A moment hierarchy for spins 3/2 on a 10-site fragment of the face-centred cubic lattice

All 10 sites have spin s = 3/2. H = Σ J Sᵢ·Sⱼ over 16 bonds:
J = 1 on 1–4, 1–5, 2–4, 2–7, 2–9, 3–5, 3–8, 3–10, 4–7, 4–9, 5–8, 5–10, 6–7, 6–8, 7–9, 8–10
It has 1,048,576 states and 16 site symmetries. Enclose its ground-state energy E₀.

Bounds are rounded outwards (lower ones down, upper ones up). Gaps and percentages come from the printed bounds.

Luttinger–Tisza. As a matrix, J + diag(μ) ⪰ 0 for μ = 2 on {1,4…8} and 1 on {2,3,9,10}. Then H + ½Σ μSᵢ² is a sum of squares, and E₀ ≥ −½Σ μ s(s+1) = −½(6×2×3.75 + 4×1×3.75) ≥ −30.000. With s² instead, unentangled states have ⟨H⟩ ≥ −18.000.

Or split H into solvable pieces and their symmetry images, and add up the minima. S(A) sums the spins on the sites A:
  0.5 S(2,4,7,9)² ≥ 0; likewise S(3,5,8,10)²
  S₁·S(4,5) ≥ −(3/2)×(3 + 1) = −6; likewise S₆·S(7,8)
Subtract the squares' s(s+1) terms, 4×3.75 = 15. So E₀ ≥ −2×6 − 15 = −27. Luttinger–Tisza's optimum would make S₁·S(4,5) ≈ −7.5, below its minimum.

From above, couple spins of sizes a and b to c (a ⊗ b → c), step by step. In a coupled state Sᵢ acts as gᵢS(A) (projection theorem), with g = 1 at first. Joining A to B adds the energy K times the product S(A)·S(B), where K = Σ J gᵢgⱼ over the bonds between them:
  Align S(4,5) to 3: g = 1/2.
  Align S(7,8) to 3: g = 1/2.
  S₃ with S₁₀, 3/2 ⊗ 3/2 → 0: product (0 − 3.75 − 3.75)/2 = −3.75, K = 1, energy −3.75.
  S₆ with S(7,8), 3/2 ⊗ 3 → 3/2: product (3.75 − 3.75 − 12)/2 = −6, K = 2×1×(1/2) = 1, energy −6; g scales by (3.75 − 6)/3.75 = −3/5 and 8/5.
  S₁ with S(4,5), 3/2 ⊗ 3 → 3/2: product (3.75 − 3.75 − 12)/2 = −6, K = 2×1×(1/2) = 1, energy −6; g scales by (3.75 − 6)/3.75 = −3/5 and 8/5.
  S₂ with S₉, 3/2 ⊗ 3/2 → 0: product (0 − 3.75 − 3.75)/2 = −3.75, K = 1, energy −3.75.
  S(1,4,5) with S(6,7,8), 3/2 ⊗ 3/2 → 0: product (0 − 3.75 − 3.75)/2 = −3.75, K = 2×1×(4/5)×(4/5) = 1.28, energy −4.8.
So E₀ ≤ −2×3.75 − 2×6 − 4.8 = −24.3, with S = 0.

Matrix-product states of spin 0 keeping 10 and 12 multiplets (0.5 s) certify E₀ ≤ −24.8928 and −24.8928. From below, minimize ⟨H⟩ over moments that obey ⟨O†O⟩ ≥ 0 for O in a growing span of operators, and two commutator conditions that any ground state meets. Quadratics are Sᵢ·Sⱼ, Sᵢ×Sⱼ and the symmetric traceless tensors SᵢᵃSⱼᵇ (also with i = j). Gaps are relative to the best trial energy, −24.8928:
  the identity and the 10 spins, which is Luttinger–Tisza with the best μ (11 moments, <0.1 s): E₀ ≥ −30.000, gap 21%
  + quadratics on the 16 bonds (88 moments, <0.1 s): E₀ ≥ −25.170, gap 1.1%
  + quadratics on 30 pairs within distance 2 (151 moments, 0.1 s): E₀ ≥ −24.998, gap 0.42%
  + quadratics on all 45 pairs (164 moments, 0.1 s): E₀ ≥ −24.968, gap 0.30%
  + ⟨[H, Sᵢ·Sⱼ×Sₖ]⟩ = 0 (164 moments, 0.1 s): E₀ ≥ −24.963, gap 0.28%
  + ⟨[O†, [H, O]]⟩ ≥ 0 (164 moments, 0.5 s): E₀ ≥ −24.936, gap 0.17%
  + Sᵢ(Sⱼ·Sₖ) and Sᵢ·Sⱼ×Sₖ on connected sites (590 moments, 0.9 s): E₀ ≥ −24.8973, gap 0.018%
So −2.48973 ≤ E₀/10 ≤ −2.48928. Entanglement gains at least −18 + 24.8928 = 6.8928, and the enclosure's width, 0.0045, is 0.065% of that.

The quadratics gain 5.032 in reaching −24.968. That bound falls to −25.225 (5% of the gain lost) without Sᵢ·Sⱼ, falls to −28.226 (65% of the gain lost) without Sᵢ×Sⱼ and falls to −24.982 (under 1% of the gain lost) without the tensors.

Uncertified mean ⟨Sᵢ·Sⱼ⟩ in the last relaxation (trial state in brackets), for 35 of the 45 pairs:
  distance 1: −2.90 (−2.90) on 4 pairs like 1–4, −0.001 (0.00) on 8 pairs like 2–4, −3.75 (−3.75) on 2 pairs like 2–9, −2.90 (−2.90) on 2 pairs like 4–7
  distance 2: 0.0003 (0.00) on 8 pairs like 1–2, 2.03 (2.04) on 4 pairs like 1–7, 2.03 (2.04) on 2 pairs like 4–5
  distance 3: −2.01 (−2.02) on 1–6
  distance 4: 0.0002 (0.00) on 4 pairs like 2–3
The pieces' gap of 8.5% arises as the trial state's unrounded correlations give 0.5 S(2,4,7,9)² ≈ 0.85 against 0 and S₁·S(4,5) ≈ −5.80 against −6.

With ⟨H⟩ at most the trial energy, quadratics and commutators certify that in any ground state ⟨Sᵢ·Sⱼ⟩, averaged over the 8 pairs like 2–4, is in [−0.32, 0.01], which leaves its sign open. Likewise S(S+1) ≤ 1.1, so the total spin is 0.